Ground-state bootstrap of a Kerr oscillator with one-photon driving

A bosonic mode a has, with no cut-off on the number of quanta,
  H = a†²a² + 2a†a + 3(a† + a).
Bound its lowest eigenvalue E₀ on both sides.

Bounds, including derived ones, are rounded outwards (lower ones down, upper ones up). Widths come from the printed numbers.

Means are taken in a ground state, averaged over complex conjugation, so they are real. The equation of motion is
  [a, H] = 2a†a² + 2a + 3
For y(m, n) = ⟨a†ᵐaⁿ⟩, stationarity is the recursion
  2(m − n) y(m + 1, n + 1) + (m − n)(m + n + 1) y(m, n) − 3n y(m, n − 1) + 3m y(m − 1, n) = 0
Some of its first cases, as ⟨[O, H]⟩ = 0, are
  O = a: 2⟨a†a²⟩ + 2⟨a⟩ + 3 = 0
  O = a²: 4⟨a†a³⟩ + 6⟨a²⟩ + 6⟨a⟩ = 0
  O = a†a²: 2⟨a†²a³⟩ + 4⟨a†a²⟩ − 3⟨a²⟩ + 6⟨a†a⟩ = 0
  O = a³: 6⟨a†a⁴⟩ + 12⟨a³⟩ + 9⟨a²⟩ = 0
No operator lowers the ground energy, so ⟨O†[H, O]⟩ ≥ 0:
  O = a: −2⟨a†²a²⟩ − 2⟨a†a⟩ − 3⟨a⟩ ≥ 0
  O = a†: 2⟨a†²a²⟩ + 6⟨a†a⟩ + 3⟨a⟩ + 2 ≥ 0
  O = a†a: −3⟨a⟩ ≥ 0
  O = a²: −4⟨a†³a³⟩ − 6⟨a†²a²⟩ − 6⟨a†a²⟩ ≥ 0
  O = a†²: 4⟨a†³a³⟩ + 30⟨a†²a²⟩ + 6⟨a†a²⟩ + 48⟨a†a⟩ + 12⟨a⟩ + 12 ≥ 0

For a short certificate, H equals −3.251 + v†Gv, where the positive pivots of G's Gaussian elimination show that it is a sum of squares:
  v = (a², a†a, a, a†, 1), G = [0.6453, 0, 0.8253, 0, 0.3212; 0, 0.3547, −0.9489, 0.1236, −1.028; 0.8253, −0.9489, 3.65658, −0.3212, 3.225; 0, 0.1236, −0.3212, 0.04472, −0.3486; 0.3212, −1.028, 3.225, −0.3486, 3.20628], pivots ≈ 0.65, 0.35, 0.063, 2.2×10⁻⁴, 0.0014
So E₀ ≥ −3.251.

By themselves, squares O†O with O above degree 2 add nothing, since their leading terms can't cancel. They count in the rows that impose both ⟨O†O⟩ ≥ 0 and ⟨O†[H, O]⟩ ≥ 0. The table has the least and greatest ⟨H⟩ that the constraints allow, for all O up to a degree, from exactly checked semidefinite duals. The width between them is relative to 0.115, the best upper bound's gain over the best coherent state, whose energy is about −3.134.

constraints | free moments | lower | upper | width | seconds
squares only | 8 | −3.248618 | none | — | 0.01
both, degree 2 | 7 | −3.248618 | −3.2412 | 0.065 | 0.02
both, degree 3 | 10 | −3.248604036 | −3.248604031 | 4.3×10⁻⁸ | 0.05

A trial state with 70 oscillator states gives E₀ ≤ −3.248604034.

With ⟨H⟩ at most the trial state's energy, the constraints bound other means, beside uncertified values.

mean of | certified at degree 3 | an optimum with squares only
a†a | [0.82201, 0.82202] | 0.82
a†²a² | [0.45811, 0.45812] | 0.46
a† + a | [−1.78359, −1.78358] | −1.78
a†² + a² | [1.28759, 1.28760] | 1.29

The best coherent state, rounded to a = −0.9, gives E₀ ≤ −3.123. On the Fock states |0⟩, |1⟩, |2⟩, |3⟩, |4⟩,
  H = [0, 3, 0, 0, 0; 3, 2, 3√2, 0, 0; 0, 3√2, 6, 3√3, 0; 0, 0, 3√3, 12, 6; 0, 0, 0, 6, 20],
and the vector (−0.92, 1, −0.58, 0.22, −0.06) gives E₀ ≤ −3.2462. The ratio ⟨a†²a²⟩/⟨a†a⟩² is in [0.6779, 0.6780], so the number distribution is narrower than Poisson's. The variance of a + a† is in [0.7504, 0.7505], below the vacuum's 1.